Model of an ion on a combination sideband and a blue sideband: fourth level of a sector

A doublet (σz = ±1, σ₊ = σ₋† = |↑⟩⟨↓|) couples to untruncated oscillators a and b. In units of a's quantum,
H = a†a + b†b + 0.25σz + 0.6(abσ₊ + a†b†σ₋) + 0.6(a†σ₊ + aσ₋).
Enclose the fourth-lowest eigenvalue E among the states that H connects to |0,0,↓⟩ (no quanta in a, none in b).

Bounds are rounded outwards (lower ones down, upper ones up). Gaps come from the printed numbers.

abσ₊ annihilates |0,0,↓⟩, and a†σ₊ and a†b†σ₋ alternately generate |0,0,↓⟩, |1,0,↑⟩, |2,1,↓⟩, |3,1,↑⟩, |4,2,↓⟩, …. In this chain d(n) = ⟨n|H|n⟩ and β(n) = ⟨n−1|H|n⟩², counting sites from 0.
|2j,j,↓⟩: d(2j) = 2j + j − 0.25 = 3j − 0.25, β(2j) = 0.36j(2j).
|2j+1,j,↑⟩: d(2j+1) = (2j+1) + j + 0.25 = 3j + 1.25, β(2j+1) = 0.36(2j+1).
Thus d = −0.25, 1.25, 2.75, 4.25, 5.75, 7.25, 8.75, 10.25, … and β = 0, 0.36, 0.72, 1.08, 2.88, 1.8, 6.48, 2.52, ….

For any weight q > 0, a link can lower the energy by at most qψ(n)² + (β/q)ψ(n−1)², by a completed square. So H ≥ diag R, with R(n) = d(n) − q(n) − β(n+1)/q(n+1) and q(0) = 0. For the tail, q(2j) = 0.64(2j) and q(2j+1) = 0.32(2j+1) give
R(2j) = 3j − 0.25 − 0.64(2j) − 1.125 = 1.72j − 1.375,
R(2j+1) = 3j + 1.25 − 0.32(2j+1) − 0.5625(j+1) = 1.7975j + 0.3675.
Beyond site 9, R(n) ≥ R(10) = 7.225 ≥ x = 3.675, so there the pivots of H − x, eliminated inwards by p(n) = d(n) − x − β(n+1)/p(n+1), are at least q(n). From q(10) = 6.4, rounding down:
p(9): 9.575 − 18/6.4 → 6.762
p(8): 8.075 − 3.24/6.762 → 7.595
p(7): 6.575 − 11.52/7.595 → 5.058
p(6): 5.075 − 2.52/5.058 → 4.576
p(5): 3.575 − 6.48/4.576 → 2.158
p(4): 2.075 − 1.8/2.158 → 1.24
p(3): 0.575 − 2.88/1.24 → −1.748
p(2): −0.925 + 1.08/1.748 → −0.308
p(1): −2.425 + 0.72/0.308 → −0.088
p(0): −3.925 + 0.36/0.088 → 0.165
With three negative pivots, Sylvester's law of inertia allows at most three levels below x, so E ≥ 3.675.

Cutting the chain after site 9 can only raise each level (Ritz). At x = 3.677, rounding up:
p(9): 9.573 → 9.573
p(8): 8.073 − 3.24/9.573 → 7.735
p(7): 6.573 − 11.52/7.735 → 5.084
p(6): 5.073 − 2.52/5.084 → 4.578
p(5): 3.573 − 6.48/4.578 → 2.158
p(4): 2.073 − 1.8/2.158 → 1.239
p(3): 0.573 − 2.88/1.239 → −1.751
p(2): −0.927 + 1.08/1.751 → −0.31
p(1): −2.427 + 0.72/0.31 → −0.104
p(0): −3.927 + 0.36/0.104 → −0.465
Four are negative, so E < 3.677.

Likewise, with more digits and enough sites to converge, for levels 1 to 5:
level | uncoupled | lower | upper
1 | −0.25 | −0.4902 | −0.4901
2 | 1.25 | 0.9990 | 0.9991
3 | 2.75 | 2.3418 | 2.3419
4 | 4.25 | 3.6760 | 3.6761
5 | 5.75 | 4.9864 | 4.9865
Levels 4 and 5 stay at least 1.31 apart.

Levels 3 to 5 have the mean spacing D ≈ 1.32. Each row is a separate certificate, whose pivots keep more digits than the worked ones.
last site kept | lower (pivots) | upper (chain cut there) | gap/D | time
3 | 2.06 (tail) | 4.83 | 2.1 | 5 ms
4 | 3.58 | 3.92 | 0.26 | 3 ms
6 | 3.651 | 3.690 | 0.030 | 3 ms
8 | 3.67553 | 3.67627 | 5.6e-4 | 4 ms
10 | 3.6760269 | 3.6760328 | 4.5e-6 | 3 ms
12 | 3.676031004 | 3.676031033 | 2.2e-8 | 4 ms
(tail): set by the least R further out.

The uncertified eigenvector's largest weights are 40% on |2,1,↓⟩, 27% on |4,2,↓⟩ and 14% on |3,1,↑⟩, with ⟨a†a⟩ ≈ 3.07, ⟨b†b⟩ ≈ 1.39 and ⟨σz⟩ ≈ −0.400.